Weighted clusters for the spin-1/2 ring-exchange model on the J₁–J₂ face-centred cubic lattice, J = (1, 0.8), K = −0.2

Spins 1/2 sit on the infinite J₁–J₂ face-centred cubic lattice. Its 3D cell has one site (A), and A(1,0,0) is A shifted by (1,0,0) cells. Each cell's nine bonds form two symmetry classes:
class 1, J₁ = 1: A–A(1,0,0), A–A(0,1,0), A–A(0,0,1), A–A(1,−1,0), A–A(1,0,1), A–A(0,1,1) (first neighbours, making a connected net)
class 2, J₂ = 0.8: A–A(1,1,1), A–A(1,−1,1), A–A(1,−1,−1) (second neighbours, making separate nets)
H = Σ J Sᵢ·Sⱼ + K Σ R counts each bond once, with K = −0.2 and ħ = 1. Each cell has a term R on the rings A–A(0,0,1)–A(1,−1,1)–A(1,−1,0), A–A(0,1,0)–A(1,1,1)–A(1,0,1) and A–A(0,1,1)–A(1,1,1)–A(1,0,0). It is the cyclic permutation of the four spins plus its inverse. Bound the ground-state energy per site, e.

Bounds are rounded outwards (lower ones down, upper ones up), and a tiny safety margin can shift even round values. Gaps and percentages come from the printed numbers.

Let c₁, c₂ be the means of ⟨S·S⟩ over each class and r that of ⟨R⟩ over the rings. Then e = 6c₁ + 2.4 c₂ − 0.6 r. One bond has S·S = −3/4, 1/4 at total spin 0, 1, with levels −0.75, 0.25 in class 1; −0.6, 0.2 in class 2. R lies between −2 and 2. Term by term, e ≥ −6 × 0.75 − 3 × 0.6 − 3 × 0.4 = −7.5000.

Any state bounds e from above. These repeat a unit along the given cell vectors, perhaps with commuting or disjoint gates on top, so that interval arithmetic can evaluate them on the infinite lattice.
optimized unit | repeated by | e ≤
two unentangled spins | (1,0,0) (0,1,2) (0,1,0) | −0.6 + 10⁻⁶
one 16-site cluster | (3,−1,0) (1,−2,1) (0,2,2) | −0.7041
one 16-site cluster joined by four 4-site gates | (3,0,1) (1,−2,1) (0,2,2) | −0.7397

For Anderson's cluster bound, spread one cell's total couplings, 6 for c₁, 2.4 for c₂ and −0.6 for r, over the matching terms in a cluster, to make an operator W. Averaged over its symmetry copies, ⟨W⟩ = e in the ground state, so e ≥ λ for its lowest eigenvalue λ. The weights can be tuned, and other terms added with weights that cancel over equivalent places, since neither changes that average. These are six of 50 clusters tried with tuned weights, each the best trade-off of bound and simplicity in its size range, except V, picked as a weaker contrast:
I, a 5-site simplex: A, A(1,0,0), A(0,0,−1), A(1,−1,0), A(0,−1,−1)
II, a tetrahedron with four of its 36 neighbours: A, A(1,0,0), A(0,0,−1), A(0,−1,−1), A(1,−1,0), A(1,−1,−1), A(−1,1,0), A(−1,1,−1)
III, a 6-site simplex with five of its 38 neighbours: A, A(1,0,0), A(0,0,−1), A(1,−1,0), A(0,−1,−1), A(1,−1,−1), A(−1,−2,−2), A(−1,−1,−1), A(0,−2,−1), A(−1,−1,−2), A(0,−2,−2)
IV, a class-1 tetrahedron with nine of its 36 neighbours: A, A(1,0,0), A(0,1,0), A(0,0,−1), A(0,1,1), A(0,1,−1), A(0,−1,−1), A(1,1,0), A(1,−1,0), A(1,0,1), A(1,0,−1), A(1,1,1), A(1,−1,−1)
V, A with twelve of its 18 neighbours: A, A(1,0,0), A(−1,0,0), A(0,1,0), A(0,−1,0), A(0,0,1), A(0,0,−1), A(1,−1,0), A(−1,1,0), A(1,0,1), A(−1,0,−1), A(0,1,1), A(0,−1,−1)
VI, a triangle with twelve of its 34 neighbours: A, A(1,0,0), A(0,−1,−1), A(1,−1,−1), A(−1,1,1), A(0,0,−1), A(1,−1,0), A(−1,0,0), A(0,1,1), A(0,1,0), A(0,−1,0), A(1,0,1), A(−1,0,−1), A(1,1,1), A(−1,−1,−1)

The table has certified lower bounds on e, with the number of free weights in brackets. The gap is from a row's best bound to the best trial state's energy, relative to 0.5897, that state's depth below the infinite-temperature energy −0.15.
cluster | sites | bonds by class | equal weights | tuned weights | added pair terms | added four-site terms | gap | seconds
I | 5 | 8+2 | −2.1001 | −1.6001 (1) | none free | none free | 146% | <0.1
II | 8 | 15+5 | −1.6689 | −1.5250 (10) | none free | −1.3993 (33) | 112% | 0.3
III | 11 | 24+10 | −1.7835 | −1.3152 (5) | none free | −1.2764 (13) | 91% | 1
IV | 13 | 36+9 | −1.3326 | −1.2218 (9) | −1.2197 (13) | not run | 81% | 2
V | 13 | 36+12 | −1.3424 | −1.2466 (1) | none free | −1.2139 (4) | 80% | 1
VI | 15 | 40+13 | −1.4222 | −1.1522 (27) | −1.1417 (42) | not run | 68% | 26
On VI, tuned weights close 40% of the gap from −1.4222 and added pair terms 1.5%.

Number the sites of IV from 1 to 13. Each row's terms share its weight evenly.
for | terms | equal weight | mean in a ground state of that W | tuned weight
c₁ | 1–2, 2–3, 2–4 | 0.5 | −0.163 | 1.74
c₁ | 1–3, 1–4, 3–4 | 0.5 | −0.181 | 0.147
c₁ | 1–5, 1–7, 3–5, 3–6, 4–6, 4–7 | 1 | −0.105 | 0.088
c₁ | 1–9, 1–10, 3–8, 3–12, 4–11, 4–13 | 1 | −0.133 | 0.485
c₁ | 2–8, 2–9, 2–10, 2–11, 2–12, 2–13 | 1 | −0.089 | 2.858
c₁ | 5–10, 5–12, 6–8, 6–11, 7–9, 7–13 | 1 | −0.205 | 0.168
c₁ | 8–11, 9–13, 10–12 | 0.5 | −0.166 | 0.214
c₁ | 8–12, 9–10, 11–13 | 0.5 | −0.294 | 0.3
c₂ | 1–12, 1–13, 3–10, 3–11, 4–8, 4–9 | 1.6 | 0.067 | 1.219
c₂ | 2–5, 2–6, 2–7 | 0.8 | 0.059 | 1.181
r | 1–5–12–2, 3–5–10–2, 4–6–8–2, 6–3–2–11, 7–1–2–13, 7–4–2–9 | −0.4 | 0.928 | −0.528
r | 1–3–12–10, 4–1–9–13, 4–3–8–11 | −0.2 | 0.910 | −0.072
Equal weights let c₁ be −0.294 on 8–12 but −0.089 on the equivalent 2–8. Tuning gives these two terms the weights 0.10 and 0.48, and both means become −0.133 in a mixture of the tuned W's lowest states. For total Sᶻ = 1/2, 3/2, 5/2, 7/2, 9/2, W's lowest levels are −1.2218, −1.2218, −1.2215, −1.1764, −1.1112, and no other sector goes below the least of them. With these rounded weights, interval Cholesky factorization proves W ≥ −1.2219, so e ≥ −1.2219. The table's −1.2218 comes from a separate certificate, with the weights tuned to seven decimals.

That optimum still tells apart operators that the lattice makes equivalent. Added terms equalize the set below, the best of up to four tried, using three of the four further free weights.
added terms | mean beforehand | weight
S·S on 1–6, 3–7, 4–5 | 0.022 | −0.06
S·S on 1–8, 1–11, 3–9, 3–13, 4–10, 4–12 | 0.017 | −0.03
S·S on 5–8, 5–9, 6–12, 6–13, 7–10, 7–11 | 0.025 | −0.01
S·S on 8–10, 8–13, 9–11, 9–12, 10–13, 11–12 | 0.064 | 0.1
The twelve earlier weights are now 1.72, 0.16, 0.12, 0.54, 2.82, 0.16, 0.2, 0.28, 1.28, 1.12, −0.52, −0.08. With this rounding, W ≥ −1.2200, so e ≥ −1.2200, a gain of 0.0019. The table's −1.2197 comes from a separate certificate, with all 13 free weights tuned to seven decimals.

The best lower bound is the table's entry for VI with added pair terms, whose certificate isn't printed. So −1.1417 ≤ e ≤ −0.7397, which is 0.1397 to 0.5417 below the unentangled state's −0.6.
uncertified mean | optimum of cluster VI | best trial state | difference × coefficient in e
c₁ | −0.1249 | −0.0413 | 0.5016
c₂ | 0.0113 | −0.1864 | −0.4745
r | 0.6990 | 0.0743 | 0.3748
The last column adds up to 0.4019, which differs from cluster VI's gap of 0.4020 owing to rounding.

Retuning cluster IV, without added terms, at other values of K gives these bounds, beside its uncertified means:
K | e ≥ | c₁ | c₂ | r
−0.8 | −3.1232 | −0.10 | 0.15 | 1.19
−0.6 | −2.4378 | −0.13 | 0.13 | 1.10
−0.4 | −1.7961 | −0.13 | 0.10 | 1.03
0 | −1.1029 | −0.04 | −0.36 | −0.71
0.2 | −1.6729 | −0.04 | −0.34 | −1.03
0.6 | −2.9375 | −0.05 | −0.29 | −1.07
Used as a trial state at another K, the original ground state has energy e + (3r)(K + 0.2), which can't be below that row's bound. Since e ≤ −0.7397, K = 0 gives r ≥ (−1.1029 + 0.7397)/0.6 ≥ −0.606 and K = −0.8 gives r ≤ (−3.1232 + 0.7397)/(−1.8) ≤ 1.325.